A strict-correlation bound on the ground state of three electrons hopping on 6 sites of a face-centred cubic lattice

A finite lattice model has three spin-½ electrons, at most two per site. With coordinates in units of 1/√2, the sites are A (0,2,0), B (2,1,1), C (1,2,1), D (3,2,1), E (2,0,2), F (3,3,2). The softened Coulomb pair energy 500/√(r² + 4) is rounded to w = 224, 204, 189, 167, 158, 151 at squared distances r² = 1, 2, 3, 5, 6, 7. A pair on one site has w = 250. A uniform field, adding 45 per unit of the first coordinate, gives the rounded site energies v = A 0, B 90, C 45, D 135, E 90, F 135. With n_i counting the particles on site i, the Hamiltonian is Ĥ = T + Σ v_i n_i + W, where W is the total repulsion and T hops with amplitude −t = −10 along the bonds AC, BC, BD, BE, DF. E₀ is its lowest eigenvalue.

Bounds are rounded outwards (lower ones down, upper ones up). Gaps come from the printed numbers.

The pair energies are
    A   B   C   D   E   F
A 250 189 224 167 158 151
B     250 224 224 224 189
C         250 204 189 189
D             250 189 224
E                 250 167
F                     250

Upper bounds. Without hopping, the best configuration (list of occupied sites) is AAE, with repulsion 250 + 158 + 158 = 566 and site energy 90, so E₀ ≤ 656. A trial vector from diagonalizing 90 states of least |S_z| gives E₀ ≤ 650.4878, with ⟨n⟩ = A 1.93, B 0.03, C 0.07, D 0.0007, E 0.97, F 6×10⁻⁵. Gaps are relative to the 5.5122 that hopping gains.

Lower bounds. For any potential u, Ĥ = (T + Σ (v_i + u_i) n_i) + (W − Σ u_i n_i). The first part describes free fermions, and is at least the sum of its lowest filled levels, which are rounded down here. The second is classical, and is at least its minimum over the 50 configurations.
1. Take u = 0. The filled levels sum to −2·2.1709 + 44.8391 = 40.4973. The classical minimum is 476, at AEF. So E₀ ≥ 516.4973 (gap 2431%).
2. Take u = −v, which leaves bare hopping. The filled levels sum to −2·19.3186 − 10.0000 = −48.6372. The classical minimum is 566 + 90 = 656, at AAE. So E₀ ≥ 607.3628 (gap 782%).
3. Take the mean field of the trial occupations, Σ_{j≠i} w_ij ⟨n_j⟩ + 125⟨n_i⟩, rounded and shifted: u = (0, 186, 215, 111, 30, 56). The filled levels sum to −2·0.3846 + 119.3554 = 118.5862. The classical minimum is 698 − 616 = 82, at BCC. So E₀ ≥ 200.5862 (gap 8162%).
4. Maximize over u, which is Kohn–Sham theory with the strictly correlated functional, and round: u = (99, 84, 104, 40, 22, 0). The filled levels sum to 2·97.0209 + 110.3309 = 304.3727. The classical minimum is 628 − 282 = 346, at AAB (tied with AAD, AAE, ABF and ACE). So E₀ ≥ 650.3727 (gap 2.1%).

Before u is rounded, mixtures of the free ground states and of the classical minima share one density, A 1.92, B 0.03, C 0.08, D 0.0008, E 0.97, F 0.0001 (uncertified). The determinant of the filled levels is itself a trial state, with energy at most 650.6. The gap of 0.1151 has two sources: the trial vector lies 0.0461 above step 4's sum of levels and 0.0690 above its classical minimum. Four of the vector's likeliest configurations are
configuration | repulsion W | Σu | W − Σu above its minimum | probability
AAE | 250 + 158 + 158 = 566 | 220 | 0 | 0.904
ACE | 224 + 158 + 189 = 571 | 225 | 0 | 0.068
AAB | 250 + 189 + 189 = 628 | 282 | 0 | 0.024
ABC | 189 + 224 + 224 = 637 | 287 | 4 | 0.0017

Changing the hopping, with u optimized anew and each gap relative to that hopping's gain:
t | E₀ ≥, with u = 0 | E₀ ≥, best u | E₀ ≤ | gap
5 | 519.8 | 654.5958 | 654.6035 | 0.55%
10 | 516.4 | 650.3727 | 650.4878 | 2.1%
15 | 510.6 | 643.31 | 643.84 | 4.4%
50 | 409.8 | 531.85 | 544.73 | 12%
100 | 198.4 | 314.56 | 333.56 | 5.9%
300 | −745.9 | −628.06 | −608.22 | 1.6%